Ground-state bootstrap of an anharmonic well in a magnetic field

A spinless particle of unit mass and charge moves in ℝ², with ħ = 1, in a uniform field B = 0.5 across the plane. H = ½(p − A)² + V, with A = ½B(−y, x) and
  V = −0.5(x² + y²) − 0.25(x² + y²)² + x²y² + 0.25(x² + y²)³ − 0.5x².
Bound the ground energy E₀ on both sides.

Bounds, including those on V and trial energies, are rounded outwards (lower ones down, upper ones up). Widths and growth factors come from the printed numbers.

Expanded,
  H = 0.5p_x² + 0.5p_y² − 0.25xp_y + 0.25yp_x + 0.25x⁶ + 0.75x⁴y² + 0.75x²y⁴ + 0.25y⁶ − 0.25x⁴ + 0.5x²y² − 0.25y⁴ − 0.96875x² − 0.46875y².
Means are averaged over the symmetries (x, y) → (−x, −y); y → −y with complex conjugation. The equations of motion are
  i[H, x] = p_x + 0.25y
  i[H, y] = p_y − 0.25x
  i[H, p_x] = 0.25p_y − 1.5x⁵ − 3x³y² − 1.5xy⁴ + x³ − xy² + 1.9375x
  i[H, p_y] = −0.25p_x − 1.5x⁴y − 3x²y³ − 1.5y⁵ − x²y + y³ + 0.9375y
and stationarity gives
  O = xy: ⟨xp_y⟩ + ⟨yp_x⟩ − 0.25⟨x²⟩ + 0.25⟨y²⟩ = 0
  O = xp_x: (16⟨p_x²⟩ + 4⟨xp_y⟩ + 4⟨yp_x⟩ − 24⟨x⁶⟩ − 48⟨x⁴y²⟩ − 24⟨x²y⁴⟩ + 16⟨x⁴⟩ − 16⟨x²y²⟩ + 31⟨x²⟩)/16 = 0
  O = yp_y: (16⟨p_y²⟩ − 4⟨xp_y⟩ − 4⟨yp_x⟩ − 24⟨x⁴y²⟩ − 48⟨x²y⁴⟩ − 24⟨y⁶⟩ − 16⟨x²y²⟩ + 16⟨y⁴⟩ + 15⟨y²⟩)/16 = 0
No operator lowers the ground energy, so ⟨O†[H, O]⟩ ≥ 0:
  O = x − iy: −⟨xp_y⟩ + ⟨yp_x⟩ + 0.25⟨x²⟩ + 0.25⟨y²⟩ + 1 ≥ 0
  O = p_x + ip_y: (−4⟨p_x²⟩ − 4⟨p_y²⟩ + 24⟨x⁵p_y⟩ − 24⟨x⁴yp_x⟩ + 48⟨x³y²p_y⟩ − 48⟨x²y³p_x⟩ + 24⟨xy⁴p_y⟩ − 24⟨y⁵p_x⟩ − 16⟨x³p_y⟩ − 16⟨x²yp_x⟩ + 16⟨xy²p_y⟩ + 16⟨y³p_x⟩ − 31⟨xp_y⟩ + 15⟨yp_x⟩ + 72⟨x⁴⟩ + 144⟨x²y²⟩ + 72⟨y⁴⟩ − 16⟨x²⟩ − 16⟨y²⟩ − 23)/16 ≥ 0
  O = p_x − ip_y: (4⟨p_x²⟩ + 4⟨p_y²⟩ − 24⟨x⁵p_y⟩ + 24⟨x⁴yp_x⟩ − 48⟨x³y²p_y⟩ + 48⟨x²y³p_x⟩ − 24⟨xy⁴p_y⟩ + 24⟨y⁵p_x⟩ + 16⟨x³p_y⟩ + 16⟨x²yp_x⟩ − 16⟨xy²p_y⟩ − 16⟨y³p_x⟩ + 31⟨xp_y⟩ − 15⟨yp_x⟩ + 72⟨x⁴⟩ + 144⟨x²y²⟩ + 72⟨y⁴⟩ − 16⟨x²⟩ − 16⟨y²⟩ − 23)/16 ≥ 0
  O = p_x − ix: (−32⟨p_x²⟩ + 8⟨xp_y⟩ − 8⟨yp_x⟩ − 48⟨x⁶⟩ − 96⟨x⁴y²⟩ − 48⟨x²y⁴⟩ + 152⟨x⁴⟩ + 112⟨x²y²⟩ + 24⟨y⁴⟩ + 14⟨x²⟩ + 16⟨y²⟩ − 15)/32 ≥ 0
  O = p_y − iy: (−32⟨p_y²⟩ + 8⟨xp_y⟩ − 8⟨yp_x⟩ − 48⟨x⁴y²⟩ − 96⟨x²y⁴⟩ − 48⟨y⁶⟩ + 24⟨x⁴⟩ + 112⟨x²y²⟩ + 152⟨y⁴⟩ + 16⟨x²⟩ − 18⟨y²⟩ + 1)/32 ≥ 0
Products of x and p are Weyl-ordered.

The lowest Landau level and V ≥ −1.22, which a sum of squares proves, give E₀ ≥ −0.97. With mixed moments, H equals 0.361 + v†Gv, where the positive pivots of G's Gaussian elimination show that it is a sum of squares:
  v = (p_y, ip_x, iy³, xy², ix²y, x³, iy, x), G = [0.5, −0.095, −0.178, 0, −0.389, 0, −0.313, −0.125; −0.095, 0.5, 0, 0.433, 0, 0.267, 0.125, 0.048; −0.178, 0, 0.25, −0.03, 0.174, −0.0188, −0.125, 0.043; 0, 0.433, −0.03, 0.402, −0.066, 0.214, 0.059, 0.0554; −0.389, 0, 0.174, −0.066, 0.322, −0.0407, 0.1946, 0.0936; 0, 0.267, −0.0188, 0.214, −0.0407, 0.25, 0.037, −0.125; −0.313, 0.125, −0.125, 0.059, 0.1946, 0.037, 0.49825, 0.081; −0.125, 0.048, 0.043, 0.0554, 0.0936, −0.125, 0.081, 0.22125], pivots ≈ 0.50, 0.48, 0.18, 0.013, 0.0030, 0.050, 0.0014, 1.4×10⁻⁴
So E₀ ≥ 0.361.

By themselves, squares O†O with O above weight 3 add nothing, since their leading terms can't cancel. They count in the rows that impose both ⟨O†O⟩ ≥ 0 and ⟨O†[H, O]⟩ ≥ 0. The weights are 1 for x and y and 3 for each momentum. The table has the least and greatest ⟨H⟩ that the constraints allow, for all O up to a weight, from exactly checked semidefinite duals. The width between them is relative to E₀ − min V ≈ 1.66.

constraints | free moments | lower | upper | width | seconds
squares only | 17 | 0.362 | none | — | 0.02
both, weight 3 | 17 | 0.362 | 1.06 | 0.42 | 0.04
both, weight 4 | 30 | 0.395 | 0.504 | 0.066 | 0.08
both, weight 5 | 46 | 0.4369 | 0.456 | 0.012 | 0.3
both, weight 6 | 63 | 0.43906 | 0.43950 | 2.7×10⁻⁴ | 1
both, weight 7 | 87 | 0.43923902 | 0.43923991 | 5.4×10⁻⁷ | 3

A trial state with 46 oscillator states a mode gives E₀ ≤ 0.43923946. With constraints left out at weight 5, each bound's distance from the opposite end of the best interval, [0.43923902, 0.43923946], grows by the factor in brackets:

restriction | lower | upper
momenta appear in no product | 0.425 (×6.1) | 1.02 (×35)
no O above weight 3 mixes variables | 0.426 (×5.7) | 0.76 (×19)
⟨O†[H, O]⟩ ≥ 0 only to weight 4, stationarity kept | 0.4369 (×1.0) | 0.486 (×2.8)
⟨O†O⟩ only to weight 4 | 0.402 (×16) | 0.498 (×3.5)

With ⟨H⟩ at most the trial state's energy, the constraints bound other means, beside uncertified values.

mean of | certified at weight 5 | an optimum with squares only
L = xp_y − yp_x | [0.0033, 0.0118] | 0.030
x² + y² | [0.852, 0.866] | 0.88
x² − y² | [0.118, 0.137] | 0.092
(x² + y²)² | [1.206, 1.233] | 1.38

The trial states (x + iy)ᵐ exp(−(x² + y²)/4v) have energies
  m = 0: 0.25/v − 1.4375v − v² + 12v³ ≤ 0.603 at v = 0.34
  m = 1: 0.5/v − 0.25 − 2.875v − 3v² + 48v³ ≤ 1.550 at v = 0.28
At B = 0, weight 5 and a trial state put the ground energy in [0.4106, 0.4131], so the diamagnetic shift is in [0.02613, 0.02864]. In other fields, at weight 5:

B | E₀ | ⟨xp_y − yp_x⟩
0.25 | [0.417, 0.434] | [−0.002, 0.015]
0.75 | [0.469, 0.493] | [0.005, 0.045]
1 | [0.513, 0.545] | [0.009, 0.075]